The order of the levels of a one-electron model of Br²⁵⁺

In the continuum in three dimensions, H = −½∇² + V(r) in atomic units, with V(r) = −(26 + 9/(1 + 6.6(e^(1.4r) − 1)))/r. The parameters are round model values. A level's label starts with its number of radial nodes plus ℓ + 1. In what order do the bound levels come, as 10 spin-½ particles fill them, and how short a proof does each step have?

Bounds are rounded outwards (lower ones down, upper ones up), and each staircase's heights away from the curve that it bounds, sometimes with an extra margin. Gaps between levels come from the printed numbers.

At a fixed energy ε, w = √r times the radial function obeys w″ = Qw in the variable ln r, with Q = (ℓ + ½)² + 2r²(V − ε). By Sturm's theorem its zeros count the sector's levels below ε, and raising Q can only remove zeros. So a staircase above Q can prove that one level is below ε, and a staircase below Q that the next is above. The table lists consecutive levels from a validated integration, with the running number of states. It then gives the gap to the next level, between the middles of their intervals and relative to the lower one's binding energy, a separating ε, and the fewest steps found for the two staircases, with at most 60 each and round radii.

level | E between | states | gap | ε | steps
1s | −550.5 and −550.4 | 2 | 79% | −248 | 5 + 4
2s | −117.75 and −117.74 | 4 | 3.0% | – | none found
2p | −114.27 and −114.26 | 10 | 59% | −81 | 6 + 6
3s | −47.24 and −47.23 | 12 | 2.6% | – | none found
3p | −45.99 and −45.98 | 18 | 3.8% | – | none found
3d | −44.24 and −44.23 | 28 | 44% | −38 | 8 + 8
4s | −24.989 and −24.988 | 30 | 2.2% | – | none found
4p | −24.436 and −24.435 | 36 | 3.1% | – | none found
4d | −23.682 and −23.681 | 46 | – | – | –
In this model the 10 particles close the 2p shell, at least 67.0 below 3s.

On a step of height ±k², let a be k times its length in ln r. Then y = w′/w becomes k(y + k tanh a)/(k + y tanh a) for +k², and k(y − k tan a)/(k + y tan a) for −k². A finite first step starts w at y = k, and the last step adds a zero if it's entered with y < −k. A wall is an infinitely high step, which starts w at zero or ends the count. Each row gives the radius where a step ends, its height (proved in interval arithmetic), a, the new y and the zeros so far. The proof itself uses unrounded a and y.

For 1s < −248, Q = 0.25 − 52r + 496r² − 90r/(33e^(1.4r) − 28), and a staircase above Q must give at least one zero:
r | height | a | y | zeros
0.011 | 0.26 | – | 0.5099 | 0
0.0245 | −0.44 | 0.5312 | 0.08280 | 0
0.095 | −1.08 | 1.408 | −4.211 | 0
0.19 | 7.15 | 1.853 | 3.335 | 1
∞ | wall | – | – | 1

For 2s > −248, Q = 0.25 − 52r + 496r² − 90r/(33e^(1.4r) − 28), and a staircase below Q must give at most one zero:
r | height | a | y | zeros
0.0029 | 0.05 | – | 0.2236 | 0
0.0115 | −0.47 | 0.9445 | −0.4990 | 0
0.145 | −1.77 | 3.372 | −0.8889 | 1
∞ | 2.08 | – | k ≈ 1.442 | 1

For 2p < −81, Q = 2.25 − 52r + 162r² − 90r/(33e^(1.4r) − 28), and a staircase above Q must give at least one zero:
r | height | a | y | zeros
0.052 | 2.26 | – | 1.503 | 0
0.098 | −0.64 | 0.5070 | 0.5182 | 0
0.235 | −2.18 | 1.291 | −2.081 | 0
0.32 | 0.99 | 0.3072 | −4.737 | 0
0.51 | 16.71 | 1.905 | 7.607 | 1
∞ | wall | – | – | 1

For 3s > −81, Q = 0.25 − 52r + 162r² − 90r/(33e^(1.4r) − 28), and a staircase below Q must give at most two zeros:
r | height | a | y | zeros
0.00285 | 0.05 | – | 0.2236 | 0
0.0089 | −0.35 | 0.6737 | −0.1910 | 0
0.0205 | −1.06 | 0.8590 | −1.764 | 0
0.078 | −3.62 | 2.542 | −0.2846 | 1
0.38 | −5.02 | 3.548 | −1.320 | 2
∞ | 2.66 | – | k ≈ 1.631 | 2

For 3d < −38, Q = 6.25 − 52r + 76r² − 90r/(33e^(1.4r) − 28), and a staircase above Q must give at least one zero:
r | height | a | y | zeros
0.093 | 6.26 | – | 2.502 | 0
0.145 | 1.2 | 0.4865 | 1.475 | 0
0.19 | −0.74 | 0.2325 | 0.9044 | 0
0.245 | −2.02 | 0.3613 | 0.2960 | 0
0.44 | −3.11 | 1.033 | −2.075 | 0
0.57 | 0.18 | 0.1098 | −4.360 | 0
0.82 | 13.75 | 1.349 | 40.91 | 1
∞ | wall | – | – | 1

For 4s > −38, Q = 0.25 − 52r + 76r² − 90r/(33e^(1.4r) − 28), and a staircase below Q must give at most three zeros:
r | height | a | y | zeros
0.0023 | 0.09 | – | 0.3000 | 0
0.007 | −0.23 | 0.5338 | 0.01209 | 0
0.014 | −0.69 | 0.5758 | −0.5222 | 0
0.0265 | −1.46 | 0.7710 | −2.924 | 0
0.097 | −4.97 | 2.893 | −1.768 | 1
0.61 | −9.87 | 5.777 | −0.01928 | 3
0.77 | −4.3 | 0.4830 | −1.112 | 3
∞ | 4.26 | – | k ≈ 2.064 | 3